The order of the low levels of LiHeH₂⁵⁺ (line with spacings R, 2R/3 and R, R = 1.25 bohr)

Two electrons move in the continuum around fixed nuclei: He, H(1), Li and H(2) lie on a line in that order, with spacings R, 2R/3 and R, where R = 1.25. In atomic units Ĥ = h₁ + h₂ + 1/r₁₂, with h = −∇²/2 − 2/r_He − 1/r_H(1) − 3/r_Li − 1/r_H(2). Energies omit the nuclear repulsion, 3/0.8333 + 2/1.25 + 3/1.25 + 1/2.0833 + 6/2.0833 + 2/3.3333 ≈ 11.560. The point group is C∞v, of whose rotations about the z axis only multiples of 45° are used to sort the states. Levels are numbered 1¹Σ⁺, 2¹Σ⁺, … in each sector. How much of their order can be proved?

Bounds are rounded outwards (lower ones down, upper ones up). Gaps come from the printed numbers.

The states of h below −1.55 are counted by the eigenvalues above 1 of its Birman–Schwinger kernel. Expanding that in 1540 Sturmians, with a bound on the rest, shows that eigenvalue number 19 is at most 0.965, so there are only 18: 8×σ + 4×π + δ. Gaussian orbitals |i⟩ approximate those, and 2×π + 4×σ more allow for correlation. Bounds on their residuals prove h ≥ Σ eᵢ|i⟩⟨i| − 1.55(1 − P), where P projects on all 26. These are the main ones used below, with their radius about the centre of charge, their mean inverse distance from each kind of centre (which shows where they sit) and their e:

orbital | √⟨r²⟩ | ⟨1/r_He⟩ | ⟨1/r_H(1)⟩ | ⟨1/r_Li⟩ | ⟨1/r_H(2)⟩ | e
1σ | 0.741 | 0.50 | 1.29 | 2.98 | 0.77 | −7.491
2σ | 1.38 | 1.61 | 1.19 | 0.77 | 0.41 | −4.820
3σ | 1.57 | 0.99 | 1.01 | 0.90 | 0.94 | −3.743
1π | 1.38 | 0.51 | 0.86 | 0.94 | 0.57 | −3.378
4σ | 1.8 | 0.70 | 0.77 | 1.06 | 0.82 | −3.167
2π | 2.0 | 0.64 | 0.63 | 0.60 | 0.48 | −2.431
5σ | 2.1 | 0.50 | 0.76 | 0.60 | 0.66 | −2.422

Without repulsion a configuration has its bare energy, the sum of its e. A state with an electron outside P is only known to lie above −7.491 − 1.55 = −9.041, a ceiling on every bound from these orbitals. Bazley's projection restores part of the repulsion: by Cauchy–Schwarz, 1/r₁₂ is at least the operator that is (Q r₁₂ Q)⁻¹ on a set Q of configurations and 0 elsewhere, so that replacement lowers every level. Here Q holds all 676 products, and the true Ĥ in the same space gives upper bounds (23 s). Each gap is relative to the level's distance below the one-electron ion at −7.488.

level | leading configuration (uncertified) | its bare energy | lower | upper | gap
1¹Σ⁺ | (1σ)² 96% | −7.491 − 7.491 = −14.982 | −13.391 | −13.242 | 2.6%
1³Σ⁺ | 1σ 2σ 97% | −7.491 − 4.820 = −12.311 | −11.696 | −11.683 | 0.31%
2¹Σ⁺ | 1σ 2σ 93% | −7.491 − 4.820 = −12.311 | −11.624 | −11.591 | 0.80%
2³Σ⁺ | 1σ 3σ 97% | −7.491 − 3.743 = −11.234 | −10.488 | −10.464 | 0.81%
3¹Σ⁺ | 1σ 3σ 93% | −7.491 − 3.743 = −11.234 | −10.359 | −10.300 | 2.1%
1³Π | 1σ 1π 96% | −7.491 − 3.378 = −10.869 | −10.110 | −10.087 | 0.88%
1¹Π | 1σ 1π 92% | −7.491 − 3.378 = −10.869 | −10.033 | −9.986 | 1.9%
3³Σ⁺ | 1σ 4σ 98% | −7.491 − 3.167 = −10.658 | −9.986 | −9.964 | 0.89%
4¹Σ⁺ | 1σ 4σ 90% | −7.491 − 3.167 = −10.658 | −9.844 | −9.760 | 3.7%
4³Σ⁺ | 1σ 5σ 93% | −7.491 − 2.422 = −9.913 | −9.392 | −9.362 | 1.6%
2³Π | 1σ 2π 97% | −7.491 − 2.431 = −9.922 | −9.388 | −9.357 | 1.7%
5¹Σ⁺ | 1σ 5σ 90% | −7.491 − 2.422 = −9.913 | −9.383 | −9.344 | 2.1%
2¹Π | 1σ 2π 93% | −7.491 − 2.431 = −9.922 | −9.371 | −9.327 | 2.4%

The same calculation puts every other level at −9.052 or above, so exactly 5·1 + 2·2 + 4·3 + 2·6 = 33 states lie lower, counting each level's spin and spatial degeneracy. The proved order is 1¹Σ⁺ < 1³Σ⁺ < 2¹Σ⁺ < 2³Σ⁺ < 3¹Σ⁺ < 1³Π < {1¹Π, 3³Σ⁺} < 4¹Σ⁺ < {4³Σ⁺, 2³Π, 5¹Σ⁺, 2¹Π}, with overlapping enclosures in braces.

Separate Temple–Lehmann bounds with correlated Gaussians narrow 1¹Σ⁺ to [−13.2536842, −13.2536387], 1³Σ⁺ to [−11.684178, −11.684023], 2¹Σ⁺ to [−11.59481, −11.59420] and 1³Π to [−10.091965, −10.091047].

Where one configuration makes up at least half of both a triplet and a singlet of the same symmetry, the best of these enclosures test Hund's rule. The means are those of the pure configuration in each spin:

configuration | levels | ⟨r₁₂⟩ | ⟨1/r₁₂⟩ | singlet − triplet | lower level
1σ 2σ | 1³Σ⁺, 2¹Σ⁺ | 1.76, 1.67 | 0.658, 0.797 | [0.089213, 0.089978] | triplet
1σ 3σ | 2³Σ⁺, 3¹Σ⁺ | 1.59, 1.48 | 0.773, 0.959 | [0.105, 0.188] | triplet
1σ 1π | 1³Π, 1¹Π | 1.44, 1.32 | 0.824, 0.989 | [0.058047, 0.105965] | triplet
1σ 4σ | 3³Σ⁺, 4¹Σ⁺ | 1.67, 1.63 | 0.709, 0.935 | [0.120, 0.226] | triplet
1σ 5σ | 4³Σ⁺, 5¹Σ⁺ | 2.06, 2.05 | 0.582, 0.611 | [−0.021, 0.048] | undecided
1σ 2π | 2³Π, 2¹Π | 2.06, 2.04 | 0.573, 0.604 | [−0.014, 0.061] | undecided